Exactly solvable pieces for the spin-5/2 Heisenberg model on a three-coordinated tetragonal net, J = (1/2, 1, 1/3)

Spins 5/2 sit on an infinite three-coordinated tetragonal net. Its 3D cell has eight sites (A1 to A8), and A7(0,0,1) is A7 shifted by (0,0,1) cells. Each cell's twelve bonds form three symmetry classes:
class 1, J₁ = 1/2: A1–A8, A2–A3, A4–A5, A6–A7 (making dimers)
class 2, J₂ = 1: A1–A6, A2–A5, A3–A4, A7–A8 (making dimers)
class 3, J₃ = 1/3: A1–A2, A3–A7(0,0,1), A4–A8(0,1,1), A5–A6(−1,0,0) (making dimers)
H = Σ J Sᵢ·Sⱼ counts each bond once, with ħ = 1. Bound the ground-state energy per site, e.

Decimal bounds are rounded outwards (lower ones down, upper ones up). Gaps and percentages come from the printed numbers.

Let cₖ be the mean of ⟨S·S⟩ over class k. The classes have 1/2, 1/2 and 1/2 bonds per site, so e = (1/4)c₁ + (1/2)c₂ + (1/6)c₃. An operator inequality on a small piece, averaged over its symmetry copies, constrains c₁, c₂ and c₃ in any state. Minimizing e under such constraints gives a lower bound. A piece's sites are numbered as listed, and a sum of spins shares its letter with its quantum number.

Single bonds allow −35/4 ≤ c₁, c₂, c₃ ≤ 25/4, so e ≥ −385/48, with the optimum c = (−35/4, −35/4, −35/4).

Stars.
(a) On the two-arm star {A1, A2, A6}, K = S₂+S₃ and T = S₁+K give S₁·K = (1/2)T(T+1) − (1/2)K(K+1) − 35/8, with minimum −15 at (K, T) = (5, 5/2) (next −25/2 at (4, 3/2), then −23/2 at (5, 7/2)). Its bonds 1–3 (class 2) and 1–2 (class 3) give c₂ + c₃ ≥ −15, which the last optimum's −35/2 violates.
(b) The two-arm star {A1, A6, A8} has the levels of (a). Its bonds 1–3 (class 1) and 1–2 (class 2) give c₁ + c₂ ≥ −15, which the last optimum's −35/2 violates.
By c₂ ≥ −35/4, (a) and (b), e = (1/12)c₂ + (1/6)(c₂ + c₃) + (1/4)(c₁ + c₂) ≥ −35/48 − 5/2 − 15/4 = −335/48, now at c = (−25/4, −35/4, −25/4).

Complete multipartite pieces.
(c) On the square {A1, A7, A6, A8} (opposite corners first), K = S₁+S₂, L = S₃+S₄ and T = K+L give K·L = (1/2)T(T+1) − (1/2)L(L+1) − (1/2)K(K+1), with minimum −30 at (K, L, T) = (5, 5, 0) (next −29 at (5, 5, 1)). Its bonds 1–4, 2–3 (class 1) and 1–3, 2–4 (class 2) give 2c₁ + 2c₂ ≥ −30, which the last optimum's −30 just meets.
They gain nothing, as c = (−25/4, −35/4, −25/4) still satisfies the one inequality kept for these pieces.

Trial states give upper bounds.
Put A2, A4, A6 and A8 down and A1, A3, A5 and A7 up, reversing with each step along the third axis. Then 4 of 4, 4 of 4 and 4 of 4 bonds are antiparallel, so c = (−25/4, −25/4, −25/4) and e ≤ −275/48 < −5.7291.
On each antiparallel bond of class 1 or 2, with i up and j down, now apply exp(−2iθ SˣᵢSʸⱼ), and write s = sin θ, u = cos θ. These gates commute, and a partner of spin S shortens a site's mean spin by u^(2S). Summing 2S over a site's partners gives m = 10. With g = uᵐ⁻¹, a gated bond's ⟨S·S⟩ is multiplied by gᵢgⱼ + s(gᵢ + gⱼ), and any other's by u^(2S) for each partner that its ends don't share:
  c₁ = −(25/4)u¹⁸ − (25/2)su⁹
  c₂ = −(25/4)u¹⁸ − (25/2)su⁹
  c₃ = −(25/4)u²⁰
At s = 0.09, c ≈ (−6.8934, −6.8934, −5.7618) and e ≤ −6.1303.
Or isolate the bonds {A1, A6}, {A2, A5}, {A3, A4} and {A7, A8}, repeated in every cell. Rotation-averaged ground states make all other bonds vanish. So e ≤ (−4 × 35/4)/8 = −35/8 = −4.375.

Each row keeps the pieces above it, except in the last column. Gaps run from the exact fractions above to the −6.1303 of the gated state, relative to its magnitude.
pieces added | inequalities kept for these pieces (the strongest for each left side) | e ≥ | gap | e ≥ from these and single bonds
single bonds | 6 | −8.0209 | 31% | −8.0209
stars | 4 | −6.9792 | 14% | −6.9792
complete multipartite pieces | 1 | −6.9792 | 14% | −7.3959
The last column also rests on:
  for complete multipartite pieces, e = (1/4)c₂ + (1/6)c₃ + (1/8)(2c₁ + 2c₂) ≥ −35/16 − 35/24 − 15/4 = −355/48
Of the inequalities kept in all rows together, two aren't printed above, as no bound in the table needs them.

So −6.9792 ≤ e ≤ −6.1303. The gated state leaves slack 1.8566 in c₂ ≥ −35/4, 2.3448 in (a) and 1.2132 in (b). Multiplied by 1/12, 1/6 and 1/4, that is 18%, 46% and 36% of the gap of 0.8489. With e ≤ −6.1303, the inequalities above force c₁ ≤ −2.854; c₂ ≤ −4.968; c₃ ≤ −1.156.

Varying J₁ alone also uses:
  c₁ + c₂ + c₃ ≥ −85/4, from equal weights on the three-arm star {A1, A2, A6, A8}
The bound is then a broken line:
J₁ | optimal c | e ≥
0 to 1 | (−25/4, −35/4, −25/4) | −65/12 − (25/8)J₁
1 to 2 | (−35/4, −25/4, −25/4) | −25/6 − (35/8)J₁